Three-index inequalities that P, Q and G leave violated

Example 1: the singlet AlH₂P (SMILES [Al][PH2]), in 6-31G

The singlet AlH₂P (SMILES [Al][PH2]). Its nuclei are fixed at these points, in Å:
Al −1.33 0.004 0
P 1.025 0.113 0
H3 0.959 −0.873 −1
H4 0.959 −0.873 1
We keep 10 electrons in 20 localized RHF/6-31G orbitals, and freeze 20 core electrons. Filled in Hartree–Fock: 1 = s(Al), 2 = σ(Al–P), 3 = sp(P), 4 = σ(P–H3), 5 = σ(P–H4). Empty: 6 = pz(Al), 7 = p(Al), 8 = σ*(Al–P), 9 = σ*(P–H3), 10 = σ*(P–H4). Outer (empty, and beyond the valence shells): 11–14 = s, px, py, pz on Al; 15–18 = s, px, py, pz on P; 19 = s on H3; 20 = s on H4.

H is the Hamiltonian in these orbitals, defined by its integrals rounded to doubles, and E₀ is its lowest singlet energy, in this finite basis and not the continuum. Energies are in millihartree, measured from the Hartree–Fock energy, rounded to −583.70595 hartree. Hartree–Fock means the solution that our iterations reach, which need not be the lowest. Bounds are proved, rounding errors included, and other numbers are only computed. The bounds are rounded outwards, and the windows between them come from the printed numbers. A solve can stop short of its optimum, usually by under 0.1 millihartree, so two solves of the same program can differ slightly.

A lower bound L comes from a semidefinite program that writes H − L as a sum of squares, plus terms that vanish at this electron number and spin. The P, Q and G conditions supply the squares O†O in which O is a sum of terms a_p a_q (P), of terms a†_p a†_q (Q), or of terms a†_p a_q and a constant (G). The T2′ condition supplies (C + u)†(C + u) + (C + v)(C + v)†, whose three-body parts cancel. Here C is a sum of cubic terms a†_p a_q a_r, and u and v are sums of single annihilators. The T1 condition supplies C†C + CC† with C a sum of terms a_p a_q a_r. For a singlet, T1 and T2′ each split by the spin of C, into a doublet and a quartet part. The quartet part of T2′ has no u or v, so it is plain T2. The dual program minimizes the energy over one- and two-electron density matrices that give the vanishing terms a zero mean and no allowed square a negative one. No real state need have these relaxed density matrices. A square's mean is a quadratic form in its coefficients, so each condition says that this form's matrix has no negative eigenvalue. To write it, we normal-order the terms with respect to Hartree–Fock, and count distinct products of spin-orbital operators as orthonormal.

An upper bound comes from a trial state, for which we try two or more choices of orbitals and starting point, suggested by a rough solve with the whole T2′ doublet, and keep the most promising. Apart from the bound, we compute the state's second-order perturbation correction, from a random sample of its terms if there are too many to sum.

A selected-CI trial state of about 1.3 million determinants in localized orbitals gives E₀ ≤ −115.2, and second-order perturbation theory would lower its energy by 0.08. P, Q and G give E₀ ≥ −149.7, so the window between the bounds is 34.5 wide.

We show by hand that no state has the relaxed density matrices of P, Q and G. Any C that is cubic in creators and annihilators has {C†, C} = C†C + CC† ≥ 0, and this anticommutator is at most a two-electron operator. To find short C that violate it, we take the terms that weigh most in the lowest eigenvectors of the T1 and T2 matrices, up to 900 for each spin and symmetry, and run a beam search over sums of up to four of them. Here are a few, picked for both violation and variety, with their coefficients rounded to integers. Spin orbitals are written as an orbital's number and a spin, n is a†a, and means are in thousandths. Everything is real, so ⟨{B†, A}⟩ = ⟨{A†, B}⟩.

Inequality 1 is of type T1, on 3 = sp(P), 4 = σ(P–H3), 5 = σ(P–H4), 9 = σ*(P–H3) and 10 = σ*(P–H4).
Let A = a10↑ a5↑ a3↑ and B = a9↑ a4↑ a3↑.
{A†, A} = 1 − n3↑ − n5↑ − n10↑ + n3↑ n5↑ + n3↑ n10↑ + n5↑ n10↑
{B†, B} = 1 − n3↑ − n4↑ − n9↑ + n3↑ n4↑ + n3↑ n9↑ + n4↑ n9↑
{A†, B} = a†5↑ a†10↑ a9↑ a4↑
operator | trial state | relaxed
n3↑ | 983.13 | 966.42
n5↑ | 982.43 | 977.28
n10↑ | 16.80 | 23.17
n3↑ n5↑ | 966.33 | 953.28
n3↑ n10↑ | 13.61 | 10.58
n5↑ n10↑ | 4.01 | 3.74
a†5↑ a†10↑ a9↑ a4↑ | −0.29 | −1.22
n4↑ | 982.43 | 977.28
n9↑ | 16.80 | 23.17
n3↑ n4↑ | 966.33 | 953.29
n3↑ n9↑ | 13.61 | 10.58
n4↑ n9↑ | 4.01 | 3.74
At the relaxed density matrices:
⟨{A†, A}⟩ = 1000 − 966.42 − 977.28 − 23.17 + 953.28 + 10.58 + 3.74 = 0.73
⟨{B†, B}⟩ = 1000 − 966.42 − 977.28 − 23.17 + 953.29 + 10.58 + 3.74 = 0.74
⟨{A†, B}⟩ = −1.22
Take C = A + B. Then ⟨{C†, C}⟩ = 0.73 + 0.74 − 2·1.22 = −0.97.
That is negative, where the trial state gives 2.60. Imposing T1 on these triples of orbitals, with every choice of spins, raises the lower bound by less than 0.01.

Inequality 2 is of type T1, on 3 = sp(P), 4 = σ(P–H3), 5 = σ(P–H4), 9 = σ*(P–H3) and 10 = σ*(P–H4).
Let A = a10↑ a5↑ a3↓ and B = a9↑ a4↑ a3↓.
{A†, A} = 1 − n5↑ − n10↑ − n3↓ + n5↑ n10↑ + n3↓ n5↑ + n3↓ n10↑
{B†, B} = 1 − n4↑ − n9↑ − n3↓ + n4↑ n9↑ + n3↓ n4↑ + n3↓ n9↑
{A†, B} = a†5↑ a†10↑ a9↑ a4↑
operator | trial state | relaxed
n5↑ | 982.43 | 977.28
n10↑ | 16.80 | 23.17
n3↓ | 983.13 | 966.42
n5↑ n10↑ | 4.01 | 3.74
n3↓ n5↑ | 967.37 | 954.06
n3↓ n10↑ | 13.82 | 10.13
a†5↑ a†10↑ a9↑ a4↑ | −0.29 | −1.22
n4↑ | 982.43 | 977.28
n9↑ | 16.80 | 23.17
n4↑ n9↑ | 4.01 | 3.74
n3↓ n4↑ | 967.37 | 954.06
n3↓ n9↑ | 13.82 | 10.13
At the relaxed density matrices:
⟨{A†, A}⟩ = 1000 − 977.28 − 23.17 − 966.42 + 3.74 + 954.06 + 10.13 = 1.06
⟨{B†, B}⟩ = 1000 − 977.28 − 23.17 − 966.42 + 3.74 + 954.06 + 10.13 = 1.06
⟨{A†, B}⟩ = −1.22
Take C = A + B. Then ⟨{C†, C}⟩ = 1.06 + 1.06 − 2·1.22 = −0.32.
That is negative, where the trial state gives 5.10. Imposing T1 on these triples of orbitals, with every choice of spins, raises the lower bound by less than 0.01.

Inequality 3 is of type T1, on 2 = σ(Al–P), 4 = σ(P–H3), 5 = σ(P–H4), 9 = σ*(P–H3) and 10 = σ*(P–H4).
Let A = a10↑ a5↑ a2↑ and B = a9↑ a4↑ a2↑.
{A†, A} = 1 − n2↑ − n5↑ − n10↑ + n2↑ n5↑ + n2↑ n10↑ + n5↑ n10↑
{B†, B} = 1 − n2↑ − n4↑ − n9↑ + n2↑ n4↑ + n2↑ n9↑ + n4↑ n9↑
{A†, B} = a†5↑ a†10↑ a9↑ a4↑
operator | trial state | relaxed
n2↑ | 983.18 | 968.34
n5↑ | 982.43 | 977.28
n10↑ | 16.80 | 23.17
n2↑ n5↑ | 966.39 | 951.39
n2↑ n10↑ | 15.40 | 14.62
n5↑ n10↑ | 4.01 | 3.74
a†5↑ a†10↑ a9↑ a4↑ | −0.29 | −1.22
n4↑ | 982.43 | 977.28
n9↑ | 16.80 | 23.17
n2↑ n4↑ | 966.39 | 951.39
n2↑ n9↑ | 15.40 | 14.63
n4↑ n9↑ | 4.01 | 3.74
At the relaxed density matrices:
⟨{A†, A}⟩ = 1000 − 968.34 − 977.28 − 23.17 + 951.39 + 14.62 + 3.74 = 0.96
⟨{B†, B}⟩ = 1000 − 968.34 − 977.28 − 23.17 + 951.39 + 14.63 + 3.74 = 0.97
⟨{A†, B}⟩ = −1.22
Take C = A + B. Then ⟨{C†, C}⟩ = 0.96 + 0.97 − 2·1.22 = −0.51.
That is negative, where the trial state gives 6.20. Imposing T1 on these triples of orbitals, with every choice of spins, raises the lower bound by less than 0.01.

Inequality 4 is of type T2, on 1 = s(Al), 2 = σ(Al–P) and 8 = σ*(Al–P).
Let A = a†1↓ a2↑ a1↑, B = a†1↓ a8↑ a2↑ and D = a†1↓ a8↑ a1↑.
{A†, A} = n1↓ + n1↑ n2↑ − n1↑ n1↓ − n1↓ n2↑
{B†, B} = n1↓ + n2↑ n8↑ − n1↓ n2↑ − n1↓ n8↑
{D†, D} = n1↓ + n1↑ n8↑ − n1↑ n1↓ − n1↓ n8↑
{A†, B} = −n2↑ a†1↑ a8↑ + n1↓ a†1↑ a8↑
{A†, D} = n1↑ a†2↑ a8↑ − n1↓ a†2↑ a8↑
{B†, D} = n8↑ a†2↑ a1↑ − n1↓ a†2↑ a1↑
operator | trial state | relaxed
n1↓ | 944.59 | 928.64
n1↑ n2↑ | 929.18 | 912.89
n1↑ n1↓ | 939.34 | 919.94
n1↓ n2↑ | 930.70 | 914.55
n2↑ a†1↑ a8↑ | 23.93 | 27.53
n1↓ a†1↑ a8↑ | 25.85 | 36.09
n1↑ a†2↑ a8↑ | 4.12 | 2.06
n1↓ a†2↑ a8↑ | 3.31 | 0.77
n2↑ n8↑ | 7.25 | 6.60
n1↓ n8↑ | 12.97 | 9.06
n8↑ a†2↑ a1↑ | 3.95 | 4.21
n1↓ a†2↑ a1↑ | 2.54 | 8.17
n1↑ n8↑ | 11.73 | 8.15
At the relaxed density matrices:
⟨{A†, A}⟩ = 928.64 + 912.89 − 919.94 − 914.55 = 7.04
⟨{B†, B}⟩ = 928.64 + 6.60 − 914.55 − 9.06 = 11.63
⟨{D†, D}⟩ = 928.64 + 8.15 − 919.94 − 9.06 = 7.79
⟨{A†, B}⟩ = −27.53 + 36.09 = 8.56
⟨{A†, D}⟩ = 2.06 − 0.77 = 1.29
⟨{B†, D}⟩ = 4.21 − 8.17 = −3.96
Take C = 3A − 3B − 2D. Then ⟨{C†, C}⟩ = 9·7.04 + 9·11.63 + 4·7.79 − 18·8.56 − 12·1.29 − 12·3.96 = −17.89.
That is negative, where the trial state gives 95.78. Imposing T2′ on these triples of orbitals, with every choice of spins and any u and v, raises the lower bound by less than 0.01.

Inequality 5 is of type T2, on 3 = sp(P), 4 = σ(P–H3), 8 = σ*(Al–P) and 9 = σ*(P–H3).
Let A = a†8↑ a9↑ a4↑, B = a†8↓ a4↓ a9↑ and D = a†8↑ a9↑ a3↑.
{A†, A} = n8↑ − n4↑ n8↑ + n4↑ n9↑ − n8↑ n9↑
{B†, B} = n8↓ + n4↓ n9↑ − n8↓ n9↑ − n4↓ n8↓
{D†, D} = n8↑ − n3↑ n8↑ + n3↑ n9↑ − n8↑ n9↑
{A†, B} = −a†4↑ a†8↓ a4↓ a8↑
{A†, D} = −n8↑ a†4↑ a3↑ + n9↑ a†4↑ a3↑
{B†, D} = −a†8↑ a†4↓ a8↓ a3↑
operator | trial state | relaxed
n8↑ | 17.71 | 27.24
n4↑ n8↑ | 16.68 | 20.90
n4↑ n9↑ | 4.01 | 3.74
n8↑ n9↑ | 0.36 | 8.67
a†4↑ a†8↓ a4↓ a8↑ | −0.12 | −1.42
n8↑ a†4↑ a3↑ | −0.07 | −0.73
n9↑ a†4↑ a3↑ | 2.96 | 2.84
n8↓ | 17.71 | 27.24
n4↓ n9↑ | 5.33 | 4.91
n8↓ n9↑ | 0.92 | 9.11
n4↓ n8↓ | 16.68 | 20.90
a†8↑ a†4↓ a8↓ a3↑ | 0.23 | 1.16
n3↑ n8↑ | 14.91 | 15.33
n3↑ n9↑ | 13.61 | 10.58
At the relaxed density matrices:
⟨{A†, A}⟩ = 27.24 − 20.90 + 3.74 − 8.67 = 1.41
⟨{B†, B}⟩ = 27.24 + 4.91 − 9.11 − 20.90 = 2.14
⟨{D†, D}⟩ = 27.24 − 15.33 + 10.58 − 8.67 = 13.82
⟨{A†, B}⟩ = 1.42
⟨{A†, D}⟩ = 0.73 + 2.84 = 3.57
⟨{B†, D}⟩ = −1.16
Take C = 3A − 2B − D. Then ⟨{C†, C}⟩ = 9·1.41 + 4·2.14 + 13.82 − 12·1.42 − 6·3.57 − 4·1.16 = −8.03.
That is negative, where the trial state gives 59.39. Imposing T2′ on these triples of orbitals, with every choice of spins and any u and v, raises the lower bound by less than 0.01.

Inequality 6 is of type T2, on 1 = s(Al), 2 = σ(Al–P), 3 = sp(P), 4 = σ(P–H3), 6 = pz(Al) and 8 = σ*(Al–P).
Let A = a†6↓ a8↑ a2↑, B = a†8↓ a6↑ a2↑, D = a†1↓ a6↑ a2↑ and F = a†4↓ a3↑ a2↑.
{A†, A} = n6↓ + n2↑ n8↑ − n2↑ n6↓ − n6↓ n8↑
{B†, B} = n8↓ + n2↑ n6↑ − n2↑ n8↓ − n6↑ n8↓
{D†, D} = n1↓ + n2↑ n6↑ − n1↓ n2↑ − n1↓ n6↑
{F†, F} = n4↓ + n2↑ n3↑ − n2↑ n4↓ − n3↑ n4↓
{A†, B} = −a†8↑ a†8↓ a6↓ a6↑
{A†, D} = −a†8↑ a†1↓ a6↓ a6↑
{A†, F} = −a†8↑ a†4↓ a6↓ a3↑
{B†, D} = a†1↓ a8↓ − n2↑ a†1↓ a8↓ − n6↑ a†1↓ a8↓
{B†, F} = −a†6↑ a†4↓ a8↓ a3↑
{D†, F} = −a†6↑ a†4↓ a1↓ a3↑
operator | trial state | relaxed
n6↓ | 25.03 | 35.44
n2↑ n8↑ | 7.25 | 6.60
n2↑ n6↓ | 24.00 | 28.71
n6↓ n8↑ | 0.63 | 5.72
a†8↑ a†8↓ a6↓ a6↑ | 8.48 | 16.10
a†8↑ a†1↓ a6↓ a6↑ | −4.00 | −6.73
a†8↑ a†4↓ a6↓ a3↑ | 0.58 | 2.49
n8↓ | 17.71 | 27.24
n2↑ n6↑ | 23.99 | 27.39
n2↑ n8↓ | 10.61 | 12.55
n6↑ n8↓ | 0.63 | 5.72
a†1↓ a8↓ | 24.37 | 29.04
n2↑ a†1↓ a8↓ | 23.86 | 28.80
n6↑ a†1↓ a8↓ | 0.06 | −1.12
a†6↑ a†4↓ a8↓ a3↑ | −0.09 | −0.33
n1↓ | 944.59 | 928.64
n1↓ n2↑ | 930.70 | 914.55
n1↓ n6↑ | 2.40 | 3.43
a†6↑ a†4↓ a1↓ a3↑ | 0.00 | 0.63
n4↓ | 982.43 | 977.28
n2↑ n3↑ | 967.45 | 943.60
n2↑ n4↓ | 967.21 | 953.83
n3↑ n4↓ | 967.37 | 954.06
At the relaxed density matrices:
⟨{A†, A}⟩ = 35.44 + 6.60 − 28.71 − 5.72 = 7.61
⟨{B†, B}⟩ = 27.24 + 27.39 − 12.55 − 5.72 = 36.36
⟨{D†, D}⟩ = 928.64 + 27.39 − 914.55 − 3.43 = 38.05
⟨{F†, F}⟩ = 977.28 + 943.60 − 953.83 − 954.06 = 12.99
⟨{A†, B}⟩ = −16.10
⟨{A†, D}⟩ = 6.73
⟨{A†, F}⟩ = −2.49
⟨{B†, D}⟩ = 29.04 − 28.80 + 1.12 = 1.36
⟨{B†, F}⟩ = 0.33
⟨{D†, F}⟩ = −0.63
Take C = 5A + 2B − D + F. Then ⟨{C†, C}⟩ = 25·7.61 + 4·36.36 + 38.05 + 12.99 − 20·16.10 − 10·6.73 − 10·2.49 − 4·1.36 + 4·0.33 + 2·0.63 = −30.33.
That is negative, where the trial state gives 147.03. Imposing T2′ on these triples of orbitals, with every choice of spins and any u and v, raises the lower bound by less than 0.01.

Now we try longer operators. For each condition below we find the lowest eigenvector of its whole matrix at the relaxed density matrices of P, Q and G. We rank its cubic terms by their squared coefficient times their diagonal element's height above that eigenvalue. We take the highest, with every choice of spins on the same orbitals, and impose the condition on those alone, with any u and v for T2′. The eigenvalues are those of that smaller matrix, in thousandths. A negative eigenvalue is a violation, and any above −0.05 is shown as 0.

T1 doublet:
cubic terms | lowest eigenvalue | fifth | E₀ ≥ | gain
11 | −3.5 | 0 | −149.7 | 0.0
37 | −10.9 | 0 | −149.3 | 0.4
132 | −17.5 | −3.1 | −148.3 | 1.4
389 | −19.6 | −7.1 | −146.8 | 2.9
1261 | −20.3 | −11.3 | −142.0 | 7.7
2660 (all) | −20.3 | −12.9 | −137.7 | 12.0

T2′ doublet:
cubic terms | lowest eigenvalue | fifth | E₀ ≥ | gain
16 | −23.7 | 0 | −148.9 | 0.8
49 | −34.3 | 0 | −147.4 | 2.3
158 | −40.8 | −2.1 | −146.0 | 3.7
435 | −43.9 | −12.0 | −141.8 | 7.9
1420 | −46.5 | −21.1 | −130.5 | 19.2
3900 | −47.2 | −27.1 | −120.6 | 29.1
8000 (all) | −47.3 | −30.3 | −116.4 | 33.3

Example 2: alane with its Al–H2, Al–H3 and Al–H4 bonds stretched to 2.60 Å, in 6-31+G

The definitions and methods carry over from above, with every symbol now referring to this example.

Alane (AlH₃, SMILES [AlH3]), with its Al–H2, Al–H3 and Al–H4 bonds stretched from 1.55 to 2.60 Å. Its nuclei are fixed at these points, in Å:
Al 0 0 0
H2 0 0 2.6
H3 2.252 0 −1.3
H4 −2.252 0 −1.3
We keep 6 electrons in 18 localized RHF/6-31+G orbitals, and freeze 10 core electrons. Filled in Hartree–Fock: 1 = σ(Al–H2), 2 = σ(Al–H3), 3 = σ(Al–H4). Empty: 4 = py(Al), 5 = s(Al) − s(H2) − s(H3) − s(H4), 6 = σ*(Al–H3), 7 = σ*(Al–H4). Outer (empty, and beyond the valence shells): 8–15 = s, s′, px, py, pz, px′, py′, pz′ on Al; 16 = s on H2; 17 = s on H3; 18 = s on H4.

Energies are in millihartree, measured from the Hartree–Fock energy, rounded to −243.31050 hartree.

A selected-CI trial state of about 180,000 determinants in natural orbitals gives E₀ ≤ −154.2, and second-order perturbation theory would lower its energy by less than 0.01. P, Q and G give E₀ ≥ −173.1, so the window between the bounds is 18.9 wide.

Inequality 1 is of type T2, on 5 = s(Al) − s(H2) − s(H3) − s(H4) and 7 = σ*(Al–H4).
Let C = a†7↓ a7↑ a5↑.
{C†, C} = n7↓ + n5↑ n7↑ − n5↑ n7↓ − n7↑ n7↓
operator | trial state | relaxed
n7↓ | 56.7 | 65.5
n5↑ n7↑ | 11.2 | 8.1
n5↑ n7↓ | 38.1 | 42.3
n7↑ n7↓ | 19.1 | 37.0
At the relaxed density matrices:
⟨{C†, C}⟩ = 65.5 + 8.1 − 42.3 − 37.0 = −5.7
That is negative, where the trial state gives 10.7. Imposing T2′ on this triple of orbitals, with every choice of spins and any u and v, raises the lower bound by 0.04.

Inequality 2 is of type T2, on 1 = σ(Al–H2), 2 = σ(Al–H3), 5 = s(Al) − s(H2) − s(H3) − s(H4) and 6 = σ*(Al–H3).
Let A = a†6↓ a6↑ a5↑ and B = a†6↓ a2↑ a1↑.
{A†, A} = n6↓ + n5↑ n6↑ − n5↑ n6↓ − n6↑ n6↓
{B†, B} = n6↓ + n1↑ n2↑ − n1↑ n6↓ − n2↑ n6↓
{A†, B} = a†5↑ a†6↑ a2↑ a1↑
operator | trial state | relaxed
n6↓ | 56.73 | 65.49
n5↑ n6↑ | 11.19 | 8.09
n5↑ n6↓ | 38.06 | 42.27
n6↑ n6↓ | 19.11 | 36.98
a†5↑ a†6↑ a2↑ a1↑ | −24.74 | −31.10
n1↑ n2↑ | 759.55 | 760.63
n1↑ n6↓ | 36.02 | 29.24
n2↑ n6↓ | 22.54 | 18.69
At the relaxed density matrices:
⟨{A†, A}⟩ = 65.49 + 8.09 − 42.27 − 36.98 = −5.67
⟨{B†, B}⟩ = 65.49 + 760.63 − 29.24 − 18.69 = 778.19
⟨{A†, B}⟩ = −31.10
Take C = 15A + B. Then ⟨{C†, C}⟩ = −225·5.67 + 778.19 − 30·31.10 = −1430.56.
That is negative, where the trial state gives 2434.27. Imposing T2′ on these triples of orbitals, with every choice of spins and any u and v, raises the lower bound by 0.06.

Inequality 3 is of type T1, on 1 = σ(Al–H2), 2 = σ(Al–H3), 5 = s(Al) − s(H2) − s(H3) − s(H4), 6 = σ*(Al–H3) and 7 = σ*(Al–H4).
Let A = a7↑ a5↑ a2↑, B = a7↑ a5↑ a1↑ and D = a7↑ a6↑ a2↑.
{A†, A} = 1 − n2↑ − n5↑ − n7↑ + n2↑ n5↑ + n2↑ n7↑ + n5↑ n7↑
{B†, B} = 1 − n1↑ − n5↑ − n7↑ + n1↑ n5↑ + n1↑ n7↑ + n5↑ n7↑
{D†, D} = 1 − n2↑ − n6↑ − n7↑ + n2↑ n6↑ + n2↑ n7↑ + n6↑ n7↑
{A†, B} = −a†2↑ a1↑ + n5↑ a†2↑ a1↑ + n7↑ a†2↑ a1↑
{A†, D} = −a†5↑ a6↑ + n2↑ a†5↑ a6↑ + n7↑ a†5↑ a6↑
{B†, D} = a†1↑ a†5↑ a6↑ a2↑
operator | trial state | relaxed
n2↑ | 874.0 | 865.2
n5↑ | 238.5 | 233.6
n7↑ | 56.7 | 65.5
n2↑ n5↑ | 150.9 | 143.5
n2↑ n7↑ | 42.4 | 34.1
n5↑ n7↑ | 11.2 | 8.1
a†2↑ a1↑ | 34.3 | 30.4
n5↑ a†2↑ a1↑ | 28.7 | 23.5
n7↑ a†2↑ a1↑ | 3.9 | −4.3
a†5↑ a6↑ | 4.8 | 4.4
n2↑ a†5↑ a6↑ | −27.4 | −35.3
n7↑ a†5↑ a6↑ | 0.2 | −0.7
n1↑ | 874.3 | 865.3
n1↑ n5↑ | 147.6 | 139.1
n1↑ n7↑ | 33.8 | 29.1
a†1↑ a†5↑ a6↑ a2↑ | 1.0 | 1.4
n6↑ | 56.7 | 65.5
n2↑ n6↑ | 21.6 | 19.7
n6↑ n7↑ | 3.1 | 33.9
At the relaxed density matrices:
⟨{A†, A}⟩ = 1000 − 865.2 − 233.6 − 65.5 + 143.5 + 34.1 + 8.1 = 21.4
⟨{B†, B}⟩ = 1000 − 865.3 − 233.6 − 65.5 + 139.1 + 29.1 + 8.1 = 11.9
⟨{D†, D}⟩ = 1000 − 865.2 − 65.5 − 65.5 + 19.7 + 34.1 + 33.9 = 91.5
⟨{A†, B}⟩ = −30.4 + 23.5 − 4.3 = −11.2
⟨{A†, D}⟩ = −4.4 − 35.3 − 0.7 = −40.4
⟨{B†, D}⟩ = 1.4
Take C = 3A + 2B + D. Then ⟨{C†, C}⟩ = 9·21.4 + 4·11.9 + 91.5 − 12·11.2 − 6·40.4 + 4·1.4 = −39.5.
That is negative, where the trial state gives 281.4. Imposing T1 on these triples of orbitals, with every choice of spins, raises the lower bound by less than 0.01.

Inequality 4 is of type T1, on 1 = σ(Al–H2), 3 = σ(Al–H4), 5 = s(Al) − s(H2) − s(H3) − s(H4), 6 = σ*(Al–H3) and 7 = σ*(Al–H4).
Let A = a6↑ a5↑ a3↑, B = a7↑ a5↑ a1↑ and D = a7↑ a6↑ a3↑.
{A†, A} = 1 − n3↑ − n5↑ − n6↑ + n3↑ n5↑ + n3↑ n6↑ + n5↑ n6↑
{B†, B} = 1 − n1↑ − n5↑ − n7↑ + n1↑ n5↑ + n1↑ n7↑ + n5↑ n7↑
{D†, D} = 1 − n3↑ − n6↑ − n7↑ + n3↑ n6↑ + n3↑ n7↑ + n6↑ n7↑
{A†, B} = a†3↑ a†6↑ a7↑ a1↑
{A†, D} = a†5↑ a7↑ − n3↑ a†5↑ a7↑ − n6↑ a†5↑ a7↑
{B†, D} = a†1↑ a†5↑ a6↑ a3↑
operator | trial state | relaxed
n3↑ | 874.07 | 865.19
n5↑ | 238.46 | 233.61
n6↑ | 56.73 | 65.49
n3↑ n5↑ | 150.94 | 143.47
n3↑ n6↑ | 42.35 | 34.07
n5↑ n6↑ | 11.19 | 8.09
a†3↑ a†6↑ a7↑ a1↑ | −2.39 | 3.02
a†5↑ a7↑ | 4.80 | 4.42
n3↑ a†5↑ a7↑ | −27.43 | −35.26
n6↑ a†5↑ a7↑ | 0.21 | −0.68
n1↑ | 874.25 | 865.26
n7↑ | 56.75 | 65.49
n1↑ n5↑ | 147.56 | 139.09
n1↑ n7↑ | 33.77 | 29.09
n5↑ n7↑ | 11.19 | 8.09
a†1↑ a†5↑ a6↑ a3↑ | −15.38 | −14.99
n3↑ n7↑ | 21.60 | 19.69
n6↑ n7↑ | 3.12 | 33.88
At the relaxed density matrices:
⟨{A†, A}⟩ = 1000 − 865.19 − 233.61 − 65.49 + 143.47 + 34.07 + 8.09 = 21.34
⟨{B†, B}⟩ = 1000 − 865.26 − 233.61 − 65.49 + 139.09 + 29.09 + 8.09 = 11.91
⟨{D†, D}⟩ = 1000 − 865.19 − 65.49 − 65.49 + 34.07 + 19.69 + 33.88 = 91.47
⟨{A†, B}⟩ = 3.02
⟨{A†, D}⟩ = 4.42 + 35.26 + 0.68 = 40.36
⟨{B†, D}⟩ = −14.99
Take C = 4A − 3B − 2D. Then ⟨{C†, C}⟩ = 16·21.34 + 9·11.91 + 4·91.47 − 24·3.02 − 16·40.36 − 12·14.99 = −83.61.
That is negative, where the trial state gives 449.62. Imposing T1 on these triples of orbitals, with every choice of spins, raises the lower bound by 0.01.

Inequality 5 is of type T2, on 2 = σ(Al–H3), 4 = py(Al) and 6 = σ*(Al–H3).
Let A = a†4↓ a6↓ a4↑, B = a†4↑ a4↑ a2↑ and D = a†4↓ a4↓ a2↑.
{A†, A} = n4↓ − n4↑ n4↓ + n4↑ n6↓ − n4↓ n6↓
{B†, B} = n4↑
{D†, D} = n4↓
{A†, B} = −a†4↑ a†6↓ a4↓ a2↑
{A†, D} = a†4↑ a†6↓ a4↓ a2↑
{B†, D} = n4↑ n4↓
operator | trial state | relaxed
n4↓ | 13.37 | 25.10
n4↑ n4↓ | 12.53 | 23.33
n4↑ n6↓ | 0.74 | 3.29
n4↓ n6↓ | 0.74 | 4.36
a†4↑ a†6↓ a4↓ a2↑ | 0.00 | −1.43
n4↑ | 13.37 | 25.10
At the relaxed density matrices:
⟨{A†, A}⟩ = 25.10 − 23.33 + 3.29 − 4.36 = 0.70
⟨{B†, B}⟩ = 25.10
⟨{D†, D}⟩ = 25.10
⟨{A†, B}⟩ = 1.43
⟨{A†, D}⟩ = −1.43
⟨{B†, D}⟩ = 23.33
Take C = 2A − B + D. Then ⟨{C†, C}⟩ = 4·0.70 + 25.10 + 25.10 − 4·1.43 − 4·1.43 − 2·23.33 = −5.10.
That is negative, where the trial state gives 5.04. Imposing T2′ on these triples of orbitals, with every choice of spins and any u and v, raises the lower bound by 0.01.

Now we try longer operators.

T1 doublet:
cubic terms | lowest eigenvalue | fifth | E₀ ≥ | gain
14 | −7.5 | 0 | −173.1 | 0.0
36 | −27.5 | −7.1 | −172.0 | 1.1
125 | −32.3 | −22.1 | −168.8 | 4.3
388 | −33.2 | −24.9 | −167.8 | 5.3
1938 (all) | −33.3 | −25.5 | −165.9 | 7.2

T2′ doublet:
cubic terms | lowest eigenvalue | fifth | E₀ ≥ | gain
15 | 0 | 0 | −173.1 | 0.0
47 | −45.3 | 0 | −170.9 | 2.2
134 | −66.2 | −30.6 | −166.6 | 6.5
436 | −74.5 | −49.4 | −161.2 | 11.9
1302 | −75.9 | −51.0 | −157.4 | 15.7
5832 (all) | −75.9 | −51.4 | −155.8 | 17.3